Raising a lower bound with batches of operators: 8 electrons in 6 orbitals of isocyanic acid with its N–C bond stretched to 2.80 Å

Isocyanic acid (CHNO, SMILES N=C=O), with its N–C bond stretched from 1.19 to 2.80 Å. It lies in the xy plane. Bond lengths in Å: C–O 1.15. We keep 8 electrons in 6 localized RHF/6-31G* orbitals, and freeze the other 14. Filled in the mean field: 1 = sp(O), 2 = sp(C), 3 = π(C–O), 4 = pz(N). Empty: 5 = π*(C–O), 6 = p(N).

Let a_p and b_p remove an up and a down electron from orbital p, and E_pq = a_p†a_q + b_p†b_q. Then H = Σ h_pq E_pq + ½ Σ (pq|rs) (E_pq E_rs − δ_qr E_ps) is defined by these rounded integrals, with h_pq = h_qp and (pq|rs) = (qp|rs) = (rs|pq). Any others are set to zero. That can drop small repulsion integrals, apart from their mean field, which we add to h. With that and the rounding, this H is only a model of the active space. Energies are in millihartree.
h11 = −3776, h22 = −2932, h33 = −3464, h44 = −2051, h55 = −2867, h66 = −2099, h12 = 28, h13 = 1, h16 = −9, h23 = −3, h25 = −11, h26 = −46, h35 = 237, h56 = −2
(11|11) = 899, (11|22) = 279, (11|33) = 631, (11|44) = 123, (11|55) = 454, (11|66) = 126, (22|22) = 650, (22|33) = 370, (22|44) = 212, (22|55) = 521, (22|66) = 223, (33|33) = 649, (33|44) = 142, (33|55) = 518, (33|66) = 146, (44|44) = 667, (44|55) = 172, (44|66) = 626, (55|55) = 570, (55|66) = 179, (66|66) = 729
(13|13) = 68, (15|15) = 38, (23|23) = 17, (25|25) = 81, (26|26) = 4, (35|35) = 134, (46|46) = 35
(11|12) = 9, (11|16) = 7, (11|26) = 11, (11|35) = −190, (22|12) = −5, (22|26) = 32, (22|35) = 102, (33|12) = −3, (33|16) = 4, (33|26) = 17, (33|35) = −114, (44|16) = −3, (44|23) = 2, (44|25) = 6, (44|26) = −22, (44|35) = 20, (55|12) = −7, (55|16) = 2, (55|25) = 2, (55|26) = 26, (55|35) = 26, (66|16) = −4, (66|23) = 2, (66|25) = 5, (66|26) = −27, (66|35) = 22
(12|35) = −5, (13|15) = −48, (13|25) = 4, (15|23) = −4, (15|25) = −13, (16|35) = −2, (23|25) = 35, (23|56) = 3, (24|46) = −2, (25|36) = 2, (25|56) = 6, (26|35) = 6

E₀ is the lowest energy of this finite-basis H for 8 electrons with total spin 0. ⟨H⟩ is linear in the moments γ_pq = ⟨E_pq⟩ and Γ(pq|rs) = ⟨E_pq E_rs⟩ − δ_qr γ_ps, the spin-free one- and two-electron reduced density matrices (RDMs). As H is real, we can take the state to be real, with γ_pq = γ_qp and Γ(pq|rs) = Γ(rs|pq) = Γ(qp|sr). Minimizing ⟨H⟩ over all values of the moments that meet a chosen set of necessary conditions is a semidefinite program, and gives a lower bound (the variational 2-RDM method, or bootstrap).

Our operators are the excitations E_pq, the triplet excitations M_pq = √6 b_p†a_q, the singlet pairs S_pq = b_q a_p + b_p a_q, the triplet pairs T_pq = √6 a_q a_p, the hole pairs S† and T†, and c_p = √2 a_p and c†. The square roots only clear fractions. Averaging a state over all directions of its spin leaves γ and Γ unchanged, so we always do so, for trial states too. Then γ and Γ determine the averages of our operators' products.

The N-representability conditions that we impose are:
- Sum rules, two for the number of electrons and one for the total spin: Σ γ_pp = 8, Σ_r Γ(pq|rr) = 7γ_pq and Σ_r Γ(pr|rq) = −2γ_pq.
- Box bounds: 0 ≤ γ_pp ≤ 2, 0 ≤ Γ(pp|qq) ≤ 4, and any other γ is within ±1 and Γ within ±2.
- ⟨A†A⟩ ≥ 0 for each single operator A above.
- The square O†O has ⟨O†O⟩ ≥ 0 for every real combination O of the operators in a chosen basis, so that their moment matrix ⟨A†B⟩ is positive semidefinite. It has a block for each type of operator, and the constant 1 counts as type E. Complete blocks give the P (S, T), Q (S†, T†) and G (E, M) conditions.

This H is small enough to diagonalize, so we do that first. To make a trial state, we take the main kets of the exact lowest state, and optimize and round their amplitudes. This trial state, which we don't normalize, gives an upper bound. In its kets, pq creates the singlet pair a_p†b_q† + a_q†b_p†, and pp creates a_p†b_p†.
ψ = 200|11 22 33 44⟩ − 131|11 22 33 66⟩ − 25|11 22 44 55⟩ − 17|11 33 44 55⟩ + 16|11 22 55 66⟩ + 11|11 33 55 66⟩ + 5|11 22 35 44⟩ − 3|11 22 35 66⟩ − 3|22 33 44 55⟩ − 2|12 33 44 55⟩ + 2|22 33 55 66⟩ − |11 26 35 44⟩ + |12 33 55 66⟩
Its energy is U ≈ −14770.873, and its correlation energy, counted from its first ket, is 48. The orbitals hold 2.00, 1.99, 1.97, 1.40, 0.05 and 0.60 electrons, each rounded separately. By the gap we mean U minus the lower bound, and by a gain or loss a rise or fall of the lower bound. We also solve with complete blocks beforehand, and use that bound and E₀ to judge our progress and decide when to stop.

We start from 36 operators, and add 34 by a quick search that, after each solve, takes the candidate with the highest estimated gain per operator. That gives this basis:
Complete blocks: S, T
Block E: E11, E12, E16, E21, E22, E25, E26, E32, E33, E35, E44, E53, E55, E62, E66
Block M: M13, M15, M23, M25, M31, M32, M36, M52
Block S†: S13†, S15†, S23†, S25†, S36†
Block T†: T12†, T13†, T15†, T23†, T25†, T35†
The bound is then −14796.67.

For a large molecule, one solve for each operator is too slow, so here we add batches of up to 7. A candidate is an operator or small group that would give its block a negative eigenvalue at the minimizer, and its square is that of the lowest eigenvector. In each round we shortlist up to 80 candidates, by cheap estimates that use ψ. Choices are made before rounding, and ties or very near ties are broken arbitrarily. Gains, losses and computed bounds follow from the rounded gaps, so a very small gain or loss shows as zero. Moments, matrix entries, weights and other diagnostics are each rounded from unrounded values, so they can disagree in the last digits, or show as zero when small. Numbers are computed in floating point unless they are called proved. Proved bounds are rounded outwards, and the windows between them come from the printed numbers, as do percentages. By the minimizer we mean the optimal moments, taken near their analytic centre if they aren't unique.

If a square averages to −v at the minimizer, forcing it up to zero should raise the bound by about kv²/2, where k is its stiffness. A new operator often gains more than that, since it allows other squares too. One extra solve gives the stiffness of every square: 1/k = gᵀ(∇²Φ)⁻¹g, where g is the gradient of that average with respect to the independent moments, and Φ = −μ Σ log det is the interior-point solver's barrier, summed over the blocks and scalar inequalities, at the central path's point with μ = gap/200.

Candidates can overlap, if they push the minimizer the same way. With C_ij = g_iᵀ(∇²Φ)⁻¹g_j, the overlap of two is C_ij/√(C_ii C_jj), and a batch's joint estimate is the maximum of w·v − wᵀCw/2 over weights w ≥ 0. We fill batches in several ways: by violation per operator, by estimate per operator, by whatever adds most to the joint estimate per operator, and by estimate within each of the two most promising blocks, if that gives a full batch that is new. To offset the factors √6, we divide the violations in blocks M, T and T† by 3 before comparing them. We then solve again for each batch and keep the best. The gains of single candidates and pairs are shown only for comparison, and the pairs are mostly those with the lowest and highest overlaps.

The dual solution is a certificate: it writes ⟨H⟩ as the bound plus nonnegative terms, such as weighted squares. A term's slack is its value in ψ, so the slacks add up to the gap and show where the bound, or ψ, falls short. In a tight certificate, an operator's square can therefore have a large weight only if the operator nearly annihilates ψ. A certificate's split into squares isn't unique, so squares that we quote in different places can come from different splits.

Round 1. The gap is 25.80.
Terms with most slack, taking at most one from each block: the square of S55 + 0.22 S35 + 0.19 S22 + 0.19 S33 + … with weight 88 has 10; the square of E35 − 0.59 E33 + 0.57 E22 − 0.45 E11 + … with weight 150 has 6.
The off-diagonal moments that lower the minimizer's energy most, relative to ψ, are Γ(11|35) = 0.15 (0.08 in ψ; coefficient −380 in ⟨H⟩, counting every term with this moment), Γ(35|35) = −0.37 (−0.24 in ψ; coefficient 134 in ⟨H⟩) and Γ(25|25) = −0.34 (−0.17 in ψ; coefficient 81 in ⟨H⟩).
The candidates in any of the batches:
add | lowest eigenvector of the enlarged matrix | eigenvalue −v | eigenvector's square in ψ | k | kv²/2 | gain
E13 | 0.7 E13 − 0.4 E33 − 0.4 E21 + 0.3 E44 + … | −1.8 | 0.14 | 0.29 | 0.47 | 0.24
E31 | 0.7 E31 − 0.4 E12 − 0.4 E33 + 0.3 E44 + … | −1.6 | 0.17 | 0.29 | 0.37 | 0.21
E52 | 0.9 E25 + 0.2 E35 + 0.2 E52 + 0.2 E32 + … | −0.089 | 0.12 | 48 | 0.19 | 1.35
E65 | 0.7 E65 − 0.4 E11 + 0.4 E22 + 0.3 E25 + … | −0.39 | 0.056 | 3.3 | 0.25 | 0.66
M12 | 0.7 M12 + 0.7 M31 − 0.2 M32 − 0.03 M36 + … | −2.9 | 0.05 | 0.046 | 0.19 | 0.23
M14, M34 | 0.7 M14 − 0.7 M34 | −2.3 | 0.03 | 0.085 | 0.22 | 0.00
M21 | 0.7 M13 + 0.7 M21 + 0.1 M15 − 0.08 M23 + … | −2.9 | 0.02 | 0.045 | 0.19 | 0.16
M26 | 0.7 M26 − 0.5 M25 − 0.3 M36 − 0.3 M23 + … | −0.69 | 0.046 | 0.68 | 0.16 | 0.29
M33 | 0.7 M33 + 0.5 M31 + 0.5 M13 + 0.03 M36 + … | −3.7 | 0.02 | 0.021 | 0.14 | 0.02
M51 | M15 − 0.1 M36 − 0.1 M51 − 0.06 M25 + … | −0.073 | 0.065 | 320 | 0.85 | 2.42
S11† | 0.7 S11† − 0.6 S23† + 0.2 S13† − 0.1 S25† + … | −2.1 | <0.01 | 0.10 | 0.22 | 0.12
S12† | 0.7 S12† + 0.7 S23† + 0.1 S36† − 0.03 S15† + … | −0.22 | <0.001 | 5.9 | 0.14 | 0.20
S33† | 0.7 S33† − 0.7 S13† − 0.04 S36† + … | −1.9 | 0.03 | 0.10 | 0.18 | 0.02
S35† | 0.7 S35† − 0.6 S15† − 0.2 S13† − 0.1 S25† + … | −0.16 | 0.002 | 6.1 | 0.08 | 0.13
S44† | 0.8 S23† − 0.6 S44† − 0.1 S36† − 0.1 S13† + … | −1.3 | 0.42 | 0.18 | 0.15 | 0.11
S56† | 0.9 S23† + 0.3 S56† + 0.1 S36† + 0.04 S15† + … | −0.15 | 0.12 | 72 | 0.81 | 1.28
S66† | 0.9 S23† + 0.4 S66† + 0.2 S36† − 0.1 S13† + … | −0.50 | 0.41 | 0.70 | 0.09 | 0.12
Some pairs of them:
one | other | overlap | gain from both
M12 | M21 | 1.00 | 0.31
M14, M34 | S11† | −0.10 | 0.12
M14, M34 | S66† | 0.00 | 0.12
M33 | S33† | 1.00 | 0.18
The batches:
filled by | candidates | sum of estimates | joint estimate | gain
most violated | S11†; S33†; E13; E31; S44†; M33; M12 | 1.72 | 0.66 | 0.75
highest estimates | M51; S56†; E13; E31; E65; S11†; M12 | 3.16 | 2.4 | 5.19
best joint estimate | M51; S56†; E13; E65; E52; S12†; S44† | 2.86 | 2.7 | 6.36
block M only | M51; M12; M21; M26; M33; M14, M34 | 1.75 | 1.5 | 2.93
block S† only | S56†; S11†; S33†; S44†; S12†; S66†; S35† | 1.67 | 1.4 | 4.15
We keep E13, E52, E65, M51, S12†, S44† and S56†. To see why E25 and E52 go together, note that E25|11 33 44 55⟩ = E52|11 22 33 44⟩. These kets have amplitudes −17 and 200 in ψ, so they cancel in E25 + 0.085 E52. Its square averages to 0.00021 in ψ, against 0.014 for E25 alone. The new certificate has E52 in the square of E25 + 0.58 E32 + 0.19 E44 + 0.19 E52 + …, with weight 40, and its cross terms with E52 supply 15 of the coefficient 81 of Γ(25|25) in ⟨H⟩.

Round 2. The gap is 19.44.
The candidates in any of the batches:
add | eigenvector | −v | in ψ | k | kv²/2 | gain
E15 | 0.7 E15 − 0.5 E21 − 0.4 E16 − 0.2 E65 + … | −0.19 | 0.011 | 4.5 | 0.08 | 0.12
E24, E42 | 0.8 E24 − 0.5 E42 | −0.32 | 0.18 | 7.8 | 0.40 | 0.59
E36 | 0.7 E36 − 0.4 E22 + 0.3 E26 + 0.2 E33 + … | −0.41 | 0.042 | 0.57 | 0.05 | 0.34
M21 | 0.8 M15 + 0.6 M21 + 0.1 M36 − 0.04 M51 + … | −0.47 | 0.022 | 0.36 | 0.04 | 0.02
M24, M42 | 0.8 M24 + 0.5 M42 | −1.1 | 0.54 | 0.9 | 0.54 | 0.79
M34, M43 | 0.8 M34 + 0.6 M43 | −2.8 | 0.72 | 0.028 | 0.11 | 0.02
M63 | 0.9 M36 − 0.4 M63 + 0.1 M23 − 0.05 M15 + … | −1.0 | 0.76 | 0.10 | 0.05 | 0.25
M65 | 0.6 M65 − 0.6 M32 − 0.3 M36 + 0.3 M15 + … | −0.12 | 0.10 | 8.8 | 0.06 | 0.20
S11† | 0.8 S11† + 0.4 S44† − 0.3 S25† + 0.2 S36† + … | −0.88 | 0.24 | 0.092 | 0.04 | 0.07
S16† | 0.7 S16† − 0.5 S13† − 0.4 S15† − 0.3 S23† + … | −0.18 | 0.007 | 0.43 | 0.01 | 0.06
S22† | 0.8 S22† − 0.5 S44† − 0.1 S56† + 0.1 S36† + … | −0.79 | 0.38 | 2.1 | 0.66 | 1.16
S26† | 0.7 S26† − 0.6 S23† + 0.4 S36† − 0.2 S44† + … | −0.38 | 0.056 | 0.49 | 0.04 | 0.09
S33† | 0.8 S33† − 0.6 S44† + 0.1 S36† + 0.07 S56† + … | −1.9 | 0.48 | 0.066 | 0.12 | 0.07
S35† | 0.7 S35† + 0.5 S13† − 0.3 S25† − 0.2 S15† + … | −0.021 | 0.012 | 6.4 | <0.01 | 0.02
S66† | 0.6 S44† + 0.5 S36† + 0.5 S66† + 0.2 S56† + … | −0.088 | 0.064 | 3.5 | 0.01 | 0.08
T36† | 0.7 T35† + 0.5 T36† − 0.3 T15† + 0.3 T25† + … | −0.045 | 0.016 | 13 | 0.01 | 0.16
Some pairs of them:
one | other | overlap | gain from both
E15 | T36† | −0.27 | 0.33
M34, M43 | M63 | 0.99 | 0.26
M34, M43 | S16† | −0.01 | 0.09
M34, M43 | S33† | 0.99 | 0.07
The batches:
filled by | candidates | sum of estimates | joint estimate | gain
most violated | S33†; S11†; S22†; M34, M43; E36; S26† | 1.02 | 0.84 | 2.55
highest estimates | S22†; M24, M42; E24, E42; S33†; E15 | 1.80 | 0.85 | 1.54
best joint estimate | S22†; S33†; E15; T36†; M65; E36; S11† | 1.02 | 1.0 | 2.81
block S† only | S22†; S33†; S11†; S26†; S66†; S16†; S35† | 0.88 | 0.85 | 4.76
block M only | M24, M42; M65; M34, M43; M63; M21 | 0.80 | 0.71 | 1.25
We keep S11†, S16†, S22†, S26†, S33†, S35† and S66†. Note that S44†|11 22 33 66⟩ = S66†|11 22 33 44⟩. These kets have amplitudes −131 and 200 in ψ, so they cancel in S44† + 0.66 S66†. Its square averages to less than 0.001 in ψ, against 1.2 for S44† alone. The new certificate has S66† in the square of S44† + 0.69 S66† + 0.41 S22† + 0.23 S35† + …, with weight 3.4, and its cross terms with S66† supply 9.3 of the coefficient 35 of Γ(46|46) in ⟨H⟩.

Round 3. The gap is 14.68.
Off the diagonal, the energy is lowered most by Γ(35|35) = −0.34 (−0.24 in ψ; coefficient 134 in ⟨H⟩), γ35 = 0.018 (0.042 in ψ; coefficient 474 in ⟨H⟩), Γ(25|25) = −0.30 (−0.17 in ψ; coefficient 81 in ⟨H⟩) and Γ(22|35) = 0.04 (0.08 in ψ; coefficient 204 in ⟨H⟩).
The candidates in any of the batches:
add | eigenvector | −v | in ψ | k | kv²/2 | gain
E23 | 0.8 E23 − 0.5 E26 − 0.1 E22 − 0.1 E16 + … | −0.048 | 0.018 | 2.8 | <0.01 | 0.09
E36 | 0.6 E36 + 0.5 E22 + 0.3 E32 − 0.2 E44 + … | −0.072 | 0.017 | 9.4 | 0.02 | 0.10
E51 | 0.9 E25 − 0.2 E22 + 0.2 E44 − 0.005 E51 + … | −0.000043 | 0.014 | 9100 | <0.01 | 0.00
E61 | E35 + 0.2 E53 + 0.09 E66 − 0.06 E61 + … | −0.0049 | 0.011 | 1200 | 0.01 | 0.17
M11 | M15 − 0.3 M25 + 0.07 M36 − 0.023 M11 + … | −0.0000042 | 0.0039 | 16000 | <0.01 | 0.00
M22 | 0.7 M36 − 0.5 M25 + 0.3 M22 − 0.2 M23 + … | −0.012 | 0.030 | 31 | <0.01 | 0.00
M26 | 0.8 M26 − 0.5 M36 − 0.2 M23 + 0.1 M25 + … | −0.077 | 0.016 | 12 | 0.04 | 0.02
M44 | 0.6 M44 − 0.6 M36 − 0.3 M15 + 0.3 M25 + … | −0.18 | 0.010 | 1.5 | 0.02 | 0.02
M55 | 0.8 M55 + 0.4 M36 − 0.4 M25 − 0.1 M23 + … | −0.014 | 0.017 | 83 | 0.01 | 0.02
M63 | 0.8 M15 − 0.6 M25 + 0.2 M36 + 0.03 M63 + … | −0.0030 | 0.016 | 1800 | 0.01 | 0.12
M65 | 0.8 M25 − 0.5 M65 − 0.2 M36 + 0.2 M13 + … | −0.044 | 0.043 | 95 | 0.09 | 0.12
M66 | 0.6 M15 + 0.5 M66 − 0.4 M25 + 0.3 M36 + … | −0.081 | 0.0062 | 2.6 | 0.01 | 0.01
S55† | 0.7 S33† + 0.6 S22† + 0.2 S55† + 0.1 S11† + … | −0.21 | 0.025 | 550 | 12 | 13.07
T26† | 0.8 T26† + 0.6 T23† + 0.2 T13† − 0.1 T35† + … | −0.12 | 0.019 | 0.44 | <0.01 | 0.04
T36† | 0.5 T25† + 0.5 T36† − 0.5 T15† + 0.3 T35† + … | −0.028 | 0.016 | 210 | 0.08 | 0.26
T56† | 0.9 T13† − 0.3 T15† + 0.2 T25† + 0.05 T56† + … | −0.0083 | 0.0088 | 1400 | 0.05 | 0.13
Some pairs of them:
one | other | overlap | gain from both
E23 | T26† | 1.00 | 0.12
M11 | S55† | −0.14 | 13.07
M26 | M65 | 0.01 | 0.14
M44 | M66 | 0.87 | 0.02
The batches:
filled by | candidates | sum of estimates | joint estimate | gain
most violated | S55†; E36; M44; E23; T26†; M66; M26 | 12.09 | 12 | 13.45
highest estimates | S55†; M65; T36†; T56†; M26; M44; E36 | 12.30 | 12 | 13.32
best joint estimate | S55†; M11; E51; E61; M65; M55; M26 | 12.15 | 13 | 13.30
block M only | M65; M26; M44; M66; M55; M63; M22 | 0.18 | 0.13 | 0.49
We keep E23, E36, M26, M44, M66, S55† and T26†. Since E23 puts an electron into the nearly full sp(C), it nearly annihilates ψ, and its square averages to only 0.014 there. The new certificate has E23 in the square of E23 − 0.73 E32 − 0.59 E25 − 0.28 E13 + …, with weight 52.

Round 4. The gap is 1.232.
Slack in each block or other part of the certificate, leaving out any that rounds to zero: single operators 0.05, E 0.66, M 0.07, S 0.19, S† 0.22, T† 0.04.
Terms with most slack: the square of E66 + 0.96 E44 − 0.52 E55 − 0.47 E33 + … with weight 125 has 0.35; the square of S55 + 0.13 S33 + 0.09 S22 − 0.07 S35 + … with weight 57 has 0.14.
The candidates in any of the batches:
add | eigenvector | −v | in ψ | k | kv²/2 | gain
E15 | 0.9 E15 + 0.2 E36 − 0.2 E65 + 0.2 E13 + … | −0.0063 | 0.0047 | 270 | 0.005 | 0.021
E31 | 0.7 E13 + 0.5 E36 − 0.3 E23 − 0.2 E31 + … | −0.00084 | 0.0034 | 11000 | 0.004 | 0.068
E45, E46, E64 | 0.9 E45 − 0.3 E46 − 0.1 E64 | −0.014 | 0.017 | 250 | 0.025 | 0.028
E56 | 0.5 E66 + 0.5 E44 + 0.4 E16 + 0.1 E56 + … | −0.010 | 0.011 | 500 | 0.025 | 0.179
E61 | 0.9 E35 + 0.1 E66 − 0.1 E11 − 0.04 E61 + … | −0.0023 | 0.0033 | 20000 | 0.053 | 0.110
M16 | 0.8 M16 − 0.6 M44 + 0.2 M26 − 0.07 M66 + … | −0.057 | 0.0005 | 11 | 0.018 | 0.039
M56 | 0.8 M44 + 0.6 M66 + 0.08 M26 + 0.08 M56 + … | −0.010 | 0.010 | 390 | 0.020 | 0.038
M63 | 0.8 M15 + 0.4 M13 − 0.3 M25 + 0.021 M63 + … | −0.0016 | 0.0024 | 23000 | 0.029 | 0.068
M65 | 0.5 M44 + 0.5 M15 + 0.5 M65 − 0.4 M25 + … | −0.020 | 0.023 | 91 | 0.018 | 0.110
S14†, S46† | 0.9 S14† + 0.4 S46† | −0.025 | 0.0001 | 32 | 0.010 | 0.026
T16† | 0.8 T16† − 0.6 T35† + 0.3 T26† − 0.07 T15† + … | −0.0049 | 0.0014 | 880 | 0.011 | 0.028
T36† | 0.8 T15† + 0.5 T13† − 0.3 T23† − 0.2 T36† + … | −0.0025 | 0.0025 | 5500 | 0.017 | 0.073
T45†, T46† | T46† + 0.1 T45† | −0.024 | 0.023 | 330 | 0.10 | 0.169
T56† | 0.9 T13† − 0.4 T15† − 0.1 T23† + 0.03 T56† + … | −0.0037 | 0.0038 | 6600 | 0.045 | 0.101
Some pairs of them:
one | other | overlap | gain from both
E15 | T36† | −0.15 | 0.089
E61 | T56† | 0.89 | 0.117
M16 | S14†, S46† | 0.97 | 0.040
M56 | T56† | −0.04 | 0.142
The batches:
filled by | candidates | sum of estimates | joint estimate | gain
most violated | M16; S14†, S46†; E56; M65; E15; M56 | 0.096 | 0.051 | 0.293
highest estimates | E61; T45†, T46†; T56†; M63; E56; M56 | 0.272 | 0.16 | 0.314
best joint estimate | E61; T45†, T46†; M16; T36†; T16†; M63 | 0.228 | 0.20 | 0.339
block E only | E61; E56; E45, E46, E64; E15; E31 | 0.112 | 0.086 | 0.326
We keep E61, M16, M63, T16†, T36†, T45† and T46†.

With 28 operators added, the bound is −14771.766 and the gap is 0.893. We stop here, because little is left to gain in this way.

To judge what completing one block would gain, we can add up kv²/2 over the negative eigenvectors that it would have at the last minimizer:
block | lowest eigenvalue | Σ kv²/2 | gain
E | −0.011 | 0.030 | 0.088
M | −0.12 | 0.039 | 0.079
S† | −0.0061 | 0.003 | 0.005
T† | −0.0052 | 0.005 | 0.024
Completing every block, which gives all of P, Q and G, would leave a gap of 0.753. Adding the T1 and T2 conditions as well, ⟨O†O + OO†⟩ ≥ 0 for every cubic O, would leave 0.121.

The sum-of-squares certificate for the conditions that we chose, rounded to rational numbers and verified in exact arithmetic, proves E₀ ≥ −14771.767. These are some of its main squares:
weight | operator | slack
182 | E35 + 0.13 E53 − 0.07 E44 + 0.07 E55 + … | 0.09
149 | E66 + 0.98 E44 − 0.49 E55 − 0.42 E33 + … | 0.27
106 | S33† − 0.68 S35† + 0.27 S22† + 0.14 S55† + … | 0.04
80 | S22† + 0.4 S35† + 0.1 S55† + 0.07 S26† + … | 0.04
53 | S55 + 0.13 S33 − 0.09 S35 + 0.09 S22 + … | 0.13
12 | S66 + 0.65 S44 − 0.1 S35 − 0.03 S26 + … | 0.01
Note that E35|11 22 44 55⟩ = E53|11 22 33 44⟩. These kets have amplitudes −25 and 200 in ψ, so they cancel in E35 + 0.12 E53. Its square averages to 0.0025 in ψ, against 0.033 for E35 alone.

With the trial state, we have proved −14771.767 ≤ E₀ ≤ −14770.873, a window of 0.894, or 1.9% of ψ's correlation energy. Our earlier diagonalization gave E₀ ≈ −14770.990, so the lower bound is off by 0.777 and the upper by 0.117.